Ground-state bootstrap of three planar rotors with gear-like coupling

The angles φⱼ have period 2π, and nⱼ = −i ∂/∂φⱼ has no cut-off. H = 2n₁² + n₂² + 0.5n₃² + V, with
  V = −4 cos φ₁ − 6 cos φ₂ + 2 cos φ₃ − 0.5 cos(2φ₁ + φ₃) − 0.5 cos(2φ₂ + φ₃).
Bound the ground energy E₀ on both sides.

Bounds, including derived ones, are rounded outwards (lower ones down, upper ones up). Gaps and growth factors come from the printed numbers.

The ground state is invariant under (φ₁, φ₂, φ₃) → (−φ₁, −φ₂, −φ₃). For an angle θ, write i[H, θ] = 2κm with [θ, m] = i, and V′ = i[m, V]. The stationarity of m sin tθ is the recursion 2κt⟨m cos tθ m⟩ = ⟨V′ sin tθ⟩ − ½κt³⟨cos tθ⟩. For instance, at t = 1:
  θ = 2φ₁ + φ₃: κ = 8.5, m = (8n₁ + n₃)/17, V′ = (64 sin φ₁ − 4 sin φ₃ + 17 sin(2φ₁ + φ₃) + sin(2φ₂ + φ₃))/34
    ⟨m cos θ m⟩ = (17 − 4⟨cos 2φ₁⟩ + 64⟨cos(φ₁ + φ₃)⟩ − 289⟨cos(2φ₁ + φ₃)⟩ − 64⟨cos(3φ₁ + φ₃)⟩ + 4⟨cos(2φ₁ + 2φ₃)⟩ + ⟨cos(2φ₁ − 2φ₂)⟩ − 17⟨cos(4φ₁ + 2φ₃)⟩ − ⟨cos(2φ₁ + 2φ₂ + 2φ₃)⟩)/1156
  θ = φ₁: κ = 2, m = n₁, V′ = 4 sin φ₁ + sin(2φ₁ + φ₃)
    ⟨m cos θ m⟩ = 0.5 − 0.25⟨cos φ₁⟩ − 0.5⟨cos 2φ₁⟩ + 0.125⟨cos(φ₁ + φ₃)⟩ − 0.125⟨cos(3φ₁ + φ₃)⟩
  θ = 2φ₂ + φ₃: κ = 4.5, m = (4n₂ + n₃)/9, V′ = (48 sin φ₂ − 4 sin φ₃ + sin(2φ₁ + φ₃) + 9 sin(2φ₂ + φ₃))/18
    ⟨m cos θ m⟩ = (9 − 4⟨cos 2φ₂⟩ + 48⟨cos(φ₂ + φ₃)⟩ − 81⟨cos(2φ₂ + φ₃)⟩ + ⟨cos(2φ₁ − 2φ₂)⟩ − 48⟨cos(3φ₂ + φ₃)⟩ + 4⟨cos(2φ₂ + 2φ₃)⟩ − ⟨cos(2φ₁ + 2φ₂ + 2φ₃)⟩ − 9⟨cos(4φ₂ + 2φ₃)⟩)/324

For a real periodic F, H is the local energy ε = (H exp F)/exp F plus a positive form in the operators ∂ⱼ − ∂ⱼF. Take
  F = 0.89 cos φ₁ + 1.6 cos φ₂ − 1.09 cos φ₃ + 0.05 cos(2φ₁ + φ₃) + 0.07 cos(2φ₂ + φ₃)
  ∂₁F = −0.89 sin φ₁ − 0.1 sin(2φ₁ + φ₃)
  ∂₂F = −1.6 sin φ₂ − 0.14 sin(2φ₂ + φ₃)
  ∂₃F = 1.09 sin φ₃ − 0.05 sin(2φ₁ + φ₃) − 0.07 sin(2φ₂ + φ₃)
  ε = −2.390775 − 2.22 cos φ₁ − 4.4 cos φ₂ + 1.455 cos φ₃ + 0.81935 cos 2φ₁ − 0.178 cos(φ₁ + φ₃) + 1.31815 cos 2φ₂ − 0.224 cos(φ₂ + φ₃) + 0.297025 cos 2φ₃ − 0.075 cos(2φ₁ + φ₃) − 0.185 cos(2φ₂ + φ₃) + 0.178 cos(3φ₁ + φ₃) − 0.02725 cos(2φ₁ + 2φ₃) − 0.00175 cos(2φ₁ − 2φ₂) + 0.224 cos(3φ₂ + φ₃) − 0.03815 cos(2φ₂ + 2φ₃) + 0.010625 cos(4φ₁ + 2φ₃) + 0.00175 cos(2φ₁ + 2φ₂ + 2φ₃) + 0.011025 cos(4φ₂ + 2φ₃)
A sum of squares proves ε ≥ −7.93, so E₀ ≥ −7.93.

At level L, an operator O combines products of up to L of V's exponentials, and of up to L − 1 with one nⱼ. Every state has ⟨O†O⟩ ≥ 0, and the ground state is stationary and has ⟨O†[H, O]⟩ ≥ 0 too. The least and greatest ⟨H⟩ that they allow bound E₀, by exactly checked semidefinite duals. The gap is from the lower bound to the best trial energy, relative to the zero-point energy, E₀ − min V ≈ 3.52.

L | operators | lower, from ⟨O†O⟩ alone | lower | upper | gap | seconds
1 | 14 | −7.82 | −7.76 | none | 0.080 | 0.1
2 | 86 | −7.492 | −7.4806 | −7.04 | 7.7×10⁻⁴ | 33

Trial states give E₀ ≤ −7.464 (a product state) and E₀ ≤ −7.4779 (all |nⱼ| ≤ 9). With constraints left out at level 2:

restriction | lower | distance from the best trial energy grows by
no exponential multiplies an nⱼ | −7.518 | ×15
no product of two exponentials | −7.504 | ×9.7
no new operator uses φ₁ | −7.506 | ×10

The constraints bound other means too. The last two columns are uncertified.

mean of | certified at level 2, with ⟨H⟩ ≤ the trial energy | an optimum of ⟨O†O⟩ ≥ 0 at level 1 | product state
cos(2φ₁ + φ₃) | [−0.2028, −0.1990] | −0.19 | −0.23
cos(2φ₂ + φ₃) | [−0.3736, −0.3696] | −0.37 | −0.40
cos φ₁ | [0.717, 0.729] | 0.73 | 0.72
cos φ₂ | [0.8409, 0.8423] | 0.84 | 0.84

The mean of −0.5 cos(2φ₁ + φ₃) and of −0.5 cos(2φ₂ + φ₃) is provably positive, so those terms are frustrated. O = 0.1 sin φ₂ − sin φ₃ has zero mean, ⟨O[H, O]⟩ ≤ 0.361 and ⟨O²⟩ ≥ 0.3, so E₁ − E₀ ≤ 1.204 (diagonalization gives 1.101). The harmonic approximation min V + ½Σω, with min V ≈ −11 and ω ≈ 0.48, 2.83, 2.96, gives −7.865, which is provably too low.